Lehmann's bounds on two ¹A₁g levels of BeH₄⁶⁺ (centred square, R = 1.5 bohr)

Two electrons move in the continuum around fixed nuclei: H(1), H(2), H(3) and H(4) go round a square, at a distance R from Be at its centre, where R = 1.5. In atomic units Ĥ = h₁ + h₂ + 1/r₁₂, with h = −∇²/2 − 4/r_Be − 1/r_H(1) − 1/r_H(2) − 1/r_H(3) − 1/r_H(4). Energies omit the nuclear repulsion, 4·4/1.5 + 4·1/2.121 + 2·1/3 ≈ 13.219. The point group is D4h, with Be at (0, 0, 0) and H(1) at (1.50, 0, 0) and the others placed by symmetry. In the sector ¹A₁g (totally symmetric), the levels are E₀ ≤ E₁ ≤ …, with each multiplet counted once. Enclose the lowest few together.

Energy bounds are rounded outwards (lower ones and ρ down, upper ones up), and certified gaps are rounded up. The height above E₀ and its percentage come from the printed bounds.

The states of h below −2.08 are counted by the eigenvalues above 1 of its Birman–Schwinger kernel. Expanding that in 1425 Sturmians, with a bound on the rest, shows that eigenvalue number 17 is at most 0.961, so there are only 16: 4×a₁g + 3×eu + 2×a₂u + b₁g + b₂g + eg. Gaussian orbitals |i⟩ approximate those, and b₁g + 2×a₂u + b₂g + 3×a₁g + eg + 2×eu more, marked °, allow for correlation. Bounds on their residuals prove h ≥ Σ eᵢ|i⟩⟨i| − 2.08(1 − P), where P projects on all 29. These are the main ones used below, with their radius about the centre of charge, their mean inverse distance from each kind of centre (which shows where they sit) and their e:

orbital | √⟨r²⟩ | ⟨1/r_Be⟩ | ⟨1/r_H(1)⟩ | e
1a₁g | 0.433 | 4.00 | 0.67 | −10.668
2a₁g | 1.42 | 1.12 | 0.69 | −4.587
3a₁g | 1.8 | 0.71 | 0.55 | −2.855
4a₁g | 2.6 | 0.64 | 0.44 | −2.450
5a₁g° | 1.7 | 0.97 | 0.65 | −1.275
6a₁g° | 1.7 | 2.87 | 0.63 | −0.623
7a₁g° | 1.3 | 1.75 | 0.95 | 0.046

Without repulsion a configuration has its bare energy, the sum of its e. A state with an electron outside P is only known to lie above −10.668 − 2.08 = −12.748, a ceiling on every bound from these orbitals. Bazley's projection restores part of the repulsion: by Cauchy–Schwarz, 1/r₁₂ is at least the operator that is (Q r₁₂ Q)⁻¹ on a set Q of configurations and 0 elsewhere, so that replacement lowers every level.

Alone in Q, a configuration is lifted by 1/⟨r₁₂⟩, which is less than its true ⟨1/r₁₂⟩, while the others stay at their bare energies. The lowest few are:

sector | configuration | bare | ⟨r₁₂⟩ | bare + 1/⟨r₁₂⟩ | ⟨1/r₁₂⟩
¹A₁g | (1a₁g)² | −10.668 − 10.668 = −21.336 | 0.5471 | −19.51 | 2.50
¹A₁g | 1a₁g 2a₁g | −10.668 − 4.587 = −15.255 | 1.377 | −14.53 | 1.03
¹A₁g | 1a₁g 3a₁g | −10.668 − 2.855 = −13.523 | 1.757 | −12.95 | 0.694
¹A₁g | 1a₁g 4a₁g | −10.668 − 2.450 = −13.118 | 2.431 | −12.71 | 0.597
¹A₁g | 1a₁g 5a₁g° | −10.668 − 1.275 = −11.943 | 1.565 | −11.30 | 0.945
¹A₁g | 1a₁g 6a₁g° | −10.668 − 0.623 = −11.291 | 1.365 | −10.56 | 1.77
¹A₁g | 1a₁g 7a₁g° | −10.668 + 0.046 = −10.622 | 1.233 | −9.81 | 1.30

That projection supplies a ρ ≤ Eₙ. Take the lowest n Ritz functions ψ of K correlated Gaussians, with upper bounds λ and residuals r = (Ĥ − λ)ψ. If their matrix of (Ĥ − x)(Ĥ − ρ) has k negative eigenvalues, then at least k levels lie between x and ρ, so Eₙ₋ₖ > x. That is Lehmann's bound. Even with half its kinetic energy, h is certified to stay above −21. So with T the electrons' kinetic energy and any s > 0, Ĥ + c ≥ (T + s)/2 for c = 42 + s/2. Dividing the product by Ĥ + c gives a weighted bound, in which (ρ + c)μ takes the place of ‖r‖² when x is near λ, for a certified μ ≥ 2⟨r|(T + s)⁻¹|r⟩. For comparison, "one by one" estimates the gap from applying that to single functions from the top down, each taking as its ρ the better of the result for the level above and Bazley's bound on it.

¹A₁g has 7·8/2 (a₁g⊗a₁g) + 5·6/2 (eu⊗eu) + 4·5/2 (a₂u⊗a₂u) + 2·3/2 (b₁g⊗b₁g) + 2·3/2 (b₂g⊗b₂g) + 2·3/2 (eg⊗eg) = 62 configurations. With Q made from the lowest orbitals:

orbitals | size of Q | E₀ ≥ | E₁ ≥ | E₂ ≥
1 | 1 | −19.509 | −15.255 | −13.523
3 | 2 | −19.503 | −15.255 | −13.523
4 | 4 | −19.442 | −14.479 | −13.523
5 | 5 | −19.439 | −14.476 | −13.523
7 | 7 | −19.439 | −14.476 | −13.523
12 | 13 | −19.426 | −14.470 | −13.118
16 | 22 | −19.406 | −14.436 | −12.940
22 | 36 | −19.400 | −14.434 | −12.907
29 | 62 | −19.202 | −14.346 | −12.891

Take n = 2, ρ = −12.891, s = 10 and c = 47. In brackets is each Ritz value's gap to its weighted lower bound, with both rounded outwards:

K | λ₀ | λ₁ | seconds
4 | −18.689 (8.191) | −13.942 (7.911) | 0.2
8 | −18.915 (0.991) | −14.210 (3.751) | 0.4
16 | −18.979 (0.167) | −14.281 (0.658) | 1.1
32 | −18.990 (0.015) | −14.292 (0.076) | 4.2
64 | −18.99120 (0.00087) | −14.2938 (0.0073) | 18
128 | −18.991261 (0.000088) | −14.29397 (0.00054) | 60

At K = 128, the certified gaps compare with the estimates from the matrix's diagonal alone:

level | ‖r‖²/(ρ − λ) | unweighted gap | μ(ρ + c)/(ρ − λ) | weighted gap | one by one
E₀ | 1.66/6.100261 ≈ 0.27 | 0.28 | 1.56×10⁻⁵·34.109/6.100261 ≈ 8.7×10⁻⁵ | 0.000088 | 0.00011
E₁ | 1.55/1.40297 ≈ 1.1 | 1.2 | 2.17×10⁻⁵·34.109/1.40297 ≈ 0.00053 | 0.00054 | 0.00053

level | leading configurations (uncertified) | best enclosure | height above E₀
E₀ | (1a₁g)² 98% | [−18.991349, −18.991261] | —
E₁ | 1a₁g 2a₁g 95% | [−14.29451, −14.29397] | [4.696751, 4.697379] (±0.0067%)